Is there a gap in a qubit chain with the moves 0011 ↔ 1100, 0100 ↔ 1000 and 0101 ↔ 1001 ↔ 1010?

Each site of an infinite chain has the states |0⟩, |1⟩, and H = Σhᵢ, where hᵢ acts on 4 consecutive sites as P₁ + P₂ + P₃ + 2P₄, with orthogonal projectors on
P₁: |0011⟩ − 2|1100⟩
P₂: 2|0100⟩ − |1000⟩
P₃: 3|0101⟩ − 2|1001⟩ + |1010⟩
P₄: the span of |0001⟩, |0110⟩, |0111⟩
Bound Δ, the infimum of the positive spectrum over all finite defects and domain walls between zero-energy states.

All bounds are rounded outwards (lower ones down, upper ones up). The percentage width comes from the printed bounds, as does the percentage after “at least”, which is rounded down.

The moves conserve the count N(1). Up to period 3, the repeating patterns on which no term acts are 0 and 1.

Upper bounds. H maps a finite defect in such patterns only to other shapes and positions of it, and any positive level among these is at least Δ (z is the Bloch phase per step, tried at ±1). A search of hundreds of defects for low levels gave these examples:
- …000 1 000… only hops, in steps of 1. On it 5H = 15 − 2z − 2z⁻¹. At z = 1 this is 11/5.
- …111 00 111… and …111 010 111… form a closed class, which travels in steps of 1. On it 70H = [[230−28z²−28z⁻²,−30−10z⁻¹], [−30−10z,190+15z+15z⁻¹]]. At z = −1 the lowest level is (167 − √449)/70 ≤ 2.084.
- …111 0 111… cannot move. On it H = 2.
- …111 00001111 000… reaches more than 1000 shapes. Keeping 3, 10, 40, 200, 1000 of them, always adding the narrowest neighbour (widths up to 8, 8, 8, 9, 12), and minimizing ⟨H²⟩/⟨H⟩, which ignores zero modes, gives Δ ≤ 6.12, 0.540, 0.5105, 0.5103, 0.5103.

On 5 sites, h₁+h₂ splits the strings on which it acts into connected classes. Those with the lowest nonzero levels are:
00101 00110 01001 01010 10001 10010 10100 11000: [[45,0,−30,15,0,0,0,0], [0,154,0,0,0,0,0,−28], [−30,0,76,−10,−28,0,0,0], [15,0,−10,50,0,−30,15,0], [0,0,−28,0,154,0,0,0], [0,0,0,−30,0,20,−10,0], [0,0,0,15,0,−10,61,−28], [0,−28,0,0,0,0,−28,70]]/70, eigenvalues 0, 0.344, 0.429, 0.883, 1.25, …
00111 01011 10011 10101 11001 11010 11100: [[154,0,0,0,−28,0,0], [0,45,−30,15,0,0,0], [0,−30,34,−10,0,0,−28], [0,15,−10,50,−30,15,0], [−28,0,0,−30,76,−10,0], [0,0,0,15,−10,5,0], [0,0,−28,0,0,0,56]]/70, characteristic polynomial x²(4900x⁵ − 29400x⁴ + 65015x³ − 66020x² + 30361x − 4920), eigenvalues 0 (×2), 0.353, 0.754, 1.15, 1.40, …

On 7 sites, h₁+h₂+h₃+h₄ has these classes:
0000001 (and 14 more with this spectrum): 2
the 21 strings connected to 0000011: eigenvalues 0.403, 0.838, 0.879, 1.10, …
0000100 0001000 0010000 0100000 1000000: [[14,−2,0,0,0], [−2,15,−2,0,0], [0,−2,5,−2,0], [0,0,−2,5,−2], [0,0,0,−2,1]]/5, characteristic polynomial 625x⁵ − 5000x⁴ + 13700x³ − 14850x² + 5251x − 30, eigenvalues 0.00581, 0.682, 1.43, 2.53, …
the 35 strings connected to 0000111: eigenvalues 0.398, 0.491, 0.776, 0.887, …
the 34 strings connected to 0001111: eigenvalues 0.367, 0.410, 0.502, 0.714, …
the 11 strings connected to 0011111: eigenvalues 0.000491, 0.314, 0.409, 0.771, …
0110110 (and 1 more with this spectrum): 4

A short certificate, checked exactly, is M = 0.15{h₁,h₂} + 0.1{h₂,h₃} + 0.5{h₃,h₄} + 0.25{h₄,h₅} + 0.05{h₁,h₃} + 0.85{h₂,h₄} + 0.1{h₃,h₅} + 0.55{h₁,h₄} + 0.45{h₂,h₅} + {h₁,h₅} + ΣᵢΣ_P aᵢ(P) g(P) Pᵢ ≥ 0, where h = Σg(P) P:
projector | g | a₁, a₂, a₃, a₄, a₅ | g − Σa
P₁ | 1 | 0.08, 0.1, 0.26, 0.22, 0.02 | 0.32
P₂ | 1 | 0.05, 0.17, 0.08, 0.25, 0.13 | 0.32
P₃ | 1 | 0, −0.65, 0.61, 0.5, 0.22 | 0.32
P₄ | 2 | 0.1, 0.8, 0.3, 0.1, 0.38 | 0.32
The anticommutators have total weight 1 at each distance up to 4, as in H², and farther terms commute and have products ≥ 0. So the translates of M add up to at most H² − 0.32H, and Δ ≥ 0.32.

Lower bounds. Let εₘ be the least nonzero level of m consecutive terms with open ends. Terms more than 3 apart commute, so their products are ≥ 0, and ‖h‖ ≤ 2. Squaring the block and adding its translates, as Knabe did, then gives Δ ≥ (mεₘ − 3² × 2)/(m − 3), which no length below makes positive. More flexibly, a semidefinite program makes Σᵢⱼhᵢhⱼ/(m − |i − j|) − γΣhᵢ/m + Y⊗1 − 1⊗Y ≥ 0 on the block, where Y acts on the excited states of m − 1 terms, within each class of strings that they connect. Over all translates Y cancels and only distant products are missing, so H² ≥ γH and Δ ≥ γ.
m | largest matrix | εₘ ≥ | in the class of | unknowns in Y | γ | seconds
4 | 35 | 0.000491 | 0011111 | 396 | 0.466 | 0.2
5 | 70 | 0.000492 | 00111111 | 1554 | 0.5060 | 1
6 | 126 | 0.000492 | 001111111 | – | not run | 0.06
7 | 252 | 0.000492 | 0011111111 | – | not run | 0.2

What mattered at m = 5. Each version of that inequality is limited by a worst block state (uncertified), whose products at distance 0, 1, … add up to about the best γ, in units of its energy. With Y = 0 it has ≈0, 1, 64, 3, 32% of its energy on successive terms, whereas Y forces equal shares.
version | % of its energy in the leading parts of h | products by distance | γ
Y = 0 | P₃: 66, P₄: 32, P₁: 2 | 1.325, −0.210, −1.987, 0.171, ≈0 | none
no products beyond distance 3 | P₁: 68, P₂: 28, P₄: 3, the rest: 1 | 1.032, −0.422, −0.110, −0.032 | 0.467
full | P₁: 69, P₂: 28, P₄: 3, the rest: <1 | 1.030, −0.412, −0.104, −0.041, 0.033 | 0.5060

So 0.5060 ≤ Δ ≤ 0.5103, a width of 0.84% of the upper bound. The level ε₇ ≤ 0.000493, with ≈0, ≈0, <1, 2, 65, 8, 25% of its energy on successive terms, lies at least 99% below Δ: the ends put it inside the bulk gap.